Twelve impenetrable particles of unequal masses

Point particles of masses 1, 1, 1, 1, 4, 1, 3, 4, 3, 4, 4 and 4 keep that order in a hard box of length 1. H = −Σ(1/mᵢ)∂ᵢ², and ψ vanishes at every contact, so this is a billiard in a 12-simplex. Bound its ground energy E, in units of π².

Bounds are rounded outwards (lower ones down, upper ones up). Percentages come from the printed bounds.

Equal masses m are free fermions with E = 650/m, and adding mass lowers E, so 325/2 ≤ E ≤ 650.

Let s₀, …, s₁₂ be the gaps. Their product φ is positive, and its local energy Hφ/φ, whose minimum is a lower bound (Barta), is 2/(s₀s₁) + 2/(s₁s₂) + 2/(s₂s₃) + 2/(s₃s₄) + 1/(2s₄s₅) + 2/(s₅s₆) + 2/(3s₆s₇) + 1/(2s₇s₈) + 2/(3s₈s₉) + 1/(2s₉s₁₀) + 1/(2s₁₀s₁₁) + 1/(2s₁₁s₁₂). Apply AM–GM with the weights (8, 6, 6, 7, 2, 8, 4, 4, 4, 4, 4, 5)/62. The resulting monomial is least at s = (8, 14, 12, 13, 9, 10, 12, 8, 8, 8, 8, 9, 5)/124, so π²E ≥ 8×62³/(5⁵·6¹²·7⁷·8⁵⁸·9¹⁸·10¹⁰·12³²·13¹³·14¹⁴·16¹²·20⁵)^(1/62), or E ≥ 205.6.

Dropping the kinetic energy of every (k + 1)-th particle turns it into a wall that may stand anywhere. A block between walls costs e/length², and by Hölder the blocks together cost at least (Σ∛e)³. Unequal blocks are triangles and tetrahedra, certified by finite elements. Their e and all cube roots are rounded down.

k | frozen particles | blocks' masses and e | cost
1 | 1, 3, 5, 7, 9, 11 | (1) 1; (1) 1; (1) 1; (4) 1/4; (4) 1/4; (4) 1/4 | (1 + 1 + 1 + 0.629 + 0.629 + 0.629)³ ≥ 116.7
1 | 2, 4, 6, 8, 10, 12 | (1) 1; (1) 1; (4) 1/4; (3) 1/3; (3) 1/3; (4) 1/4 | (1 + 1 + 0.629 + 0.693 + 0.693 + 0.629)³ ≥ 100.1
2 | 1, 4, 7, 10 | (1, 1) 5; (4, 1) 2.812; (4, 3) 1.450; (4, 4) 5/4 | (1.709 + 1.411 + 1.131 + 1.077)³ ≥ 151.2
2 | 2, 5, 8, 11 | (1) 1; (1, 1) 5; (1, 3) 3.111; (3, 4) 1.450; (4) 1/4 | (1 + 1.709 + 1.459 + 1.131 + 0.629)³ ≥ 208.3
2 | 3, 6, 9, 12 | (1, 1) 5; (1, 4) 2.812; (3, 4) 1.450; (4, 4) 5/4 | (1.709 + 1.411 + 1.131 + 1.077)³ ≥ 151.2
3 | 1, 5, 9 | (1, 1, 1) 14; (1, 3, 4) 6.752; (4, 4, 4) 7/2 | (2.410 + 1.890 + 1.518)³ ≥ 196.9
3 | 2, 6, 10 | (1) 1; (1, 1, 4) 9.474; (3, 4, 3) 4.304; (4, 4) 5/4 | (1 + 2.115 + 1.626 + 1.077)³ ≥ 196.9
3 | 3, 7, 11 | (1, 1) 5; (1, 4, 1) 10.34; (4, 3, 4) 3.835; (4) 1/4 | (1.709 + 2.178 + 1.565 + 0.629)³ ≥ 224.8
3 | 4, 8, 12 | (1, 1, 1) 14; (4, 1, 3) 6.515; (3, 4, 4) 3.888 | (2.410 + 1.867 + 1.572)³ ≥ 200.0

Each particle moves in k of its k + 1 rows, so E ≥ 116.7 + 100.1 ≥ 216.8, E ≥ (151.2 + 208.3 + 151.2)/2 ≥ 255.3 and E ≥ (196.9 + 196.9 + 224.8 + 200.0)/3 ≥ 272.8. From above, try Πsᵃ, with a power a for each gap.

gap | adjacent Σ1/m | a | Σ(1/m)/(2a − 1) | mean s
s₀ | 1 | 3/2 | 1/2 | 4/53 = 0.075
s₁ | 1 + 1 = 2 | 2 | 2/3 | 5/53 = 0.094
s₂ | 1 + 1 = 2 | 2 | 2/3 | 5/53 = 0.094
s₃ | 1 + 1 = 2 | 2 | 2/3 | 5/53 = 0.094
s₄ | 1 + 1/4 = 5/4 | 7/4 | 1/2 | 4.5/53 = 0.085
s₅ | 1/4 + 1 = 5/4 | 7/4 | 1/2 | 4.5/53 = 0.085
s₆ | 1 + 1/3 = 4/3 | 7/4 | 8/15 | 4.5/53 = 0.085
s₇ | 1/3 + 1/4 = 7/12 | 5/4 | 7/18 | 3.5/53 = 0.066
s₈ | 1/4 + 1/3 = 7/12 | 5/4 | 7/18 | 3.5/53 = 0.066
s₉ | 1/3 + 1/4 = 7/12 | 5/4 | 7/18 | 3.5/53 = 0.066
s₁₀ | 1/4 + 1/4 = 1/2 | 5/4 | 1/3 | 3.5/53 = 0.066
s₁₁ | 1/4 + 1/4 = 1/2 | 5/4 | 1/3 | 3.5/53 = 0.066
s₁₂ | 1/4 | 1 | 1/4 | 3/53 = 0.057

With Σ(2a + 1) = 53 and the fourth column's sum, Dirichlet's integral gives π²E ≤ 52×51×(367/60)/4. A polynomial factor improves on it:

degree | terms | E ≤ | excess over 272.8 | time
0 | 1 | 410.9 | 51% | 10 ms
1 | 13 | 407.0 | 49% | 9 ms
2 | 91 | 377.0 | 38% | 20 ms
3 | 455 | 366.9 | 34% | 0.5 s

So 272.8 ≤ E ≤ 366.9, where the lower bound is that of k = 3. The last trial state has the mean gaps (0.078, 0.099, 0.100, 0.100, 0.085, 0.084, 0.085, 0.065, 0.065, 0.064, 0.062, 0.062, 0.051).